Onsager's bound for 80 ions in an anisotropic harmonic trap

80 classical point ions move in three dimensions: 40 of kind A (charge q = 1) and 40 of kind B (charge q = 4). A pair at distance r has the energy qq′/r, and the trap gives each particle q(x² + 4y² + 9z²)/2. Enclose the lowest energy E₀.

Bounds are rounded outwards (lower ones down, upper ones up), and the balanced spring constants down. Gaps come from the printed bounds.

Onsager's idea is to smear each charge over a ball of radius a. By Newton's theorem that can only lower the repulsions, and it adds the self-energy 3q²/(5a). The result is a charged fluid, whose energy is convex in its density, so it can't lie below the fluid's equilibrium.

The fluid. A uniform ellipsoid with charge Q = 200 cancels the trap if its semi-axes have the product 3Q/14 = 300/7 and its depolarizing factors are 1/14, 2/7 and 9/14. The semi-axes X, Y, Z = 8.86613, 3.22844, 1.49726 balance spring constants of 0.99999, 3.99999, 8.99997, just below the true ones, which keeps the bound valid. Its energy is 0.9Q² R_F(X², Y², Z²) = 36000 × 0.2341259 ≈ 8428.53, with Carlson's elliptic integral.

Smearing also raises a particle's trap energy by (7/5)qa². The two costs are least at a³ = (3/14)q, when the ball has the fluid's density, and then total 0.9q²/a. The table uses the unrounded a.
kind | a | cost each | cost in all
A | 0.5984 | 1.50399 | 60.16
B | 0.9499 | 15.15926 | 606.37
Subtracting 666.53 gives E₀ ≥ 7762.00.

The best of 300 numerical descents gives 7762.00 ≤ E₀ ≤ 7770.15. Smearing adds 31.74 to each of its second moments Σqx², which the table compares with the fluid's.
axis | fluid's edge | farthest particle | fluid's moment | crystal's | smeared crystal's
x | 8.87 | 8.32 | 3144 | 3113 | 3145
y | 3.23 | 2.79 | 416.9 | 386.4 | 418.1
z | 1.50 | 0.98 | 89.67 | 57.91 | 89.65

Overlapping balls account for 14.3% of the gap (uncertified, from unrounded values): 33 AA pairs within 1.20, the closest at 0.91 (0.9%); 126 AB pairs within 1.55, the closest at 1.23 (3.9%) and 91 BB pairs within 1.90, the closest at 1.52 (9.5%). The rest is the smeared crystal's energy above the fluid's. Relative to the correlation energy, 658.4, by which the crystal undercuts the 8428.53 of the fluid, the gap is 1.2%. Other shapes, each at its best size, do no better:
smearing | lower bound | gap
hollow spheres | 7728.7 | 6.3%
Gaussian clouds | 7739.3 | 4.7%
balls of one radius, 0.9 | 7748.3 | 3.3%

By the virial theorem the trap holds a third of E₀, so in any ground state its energy is between 2587.33 and 2590.05.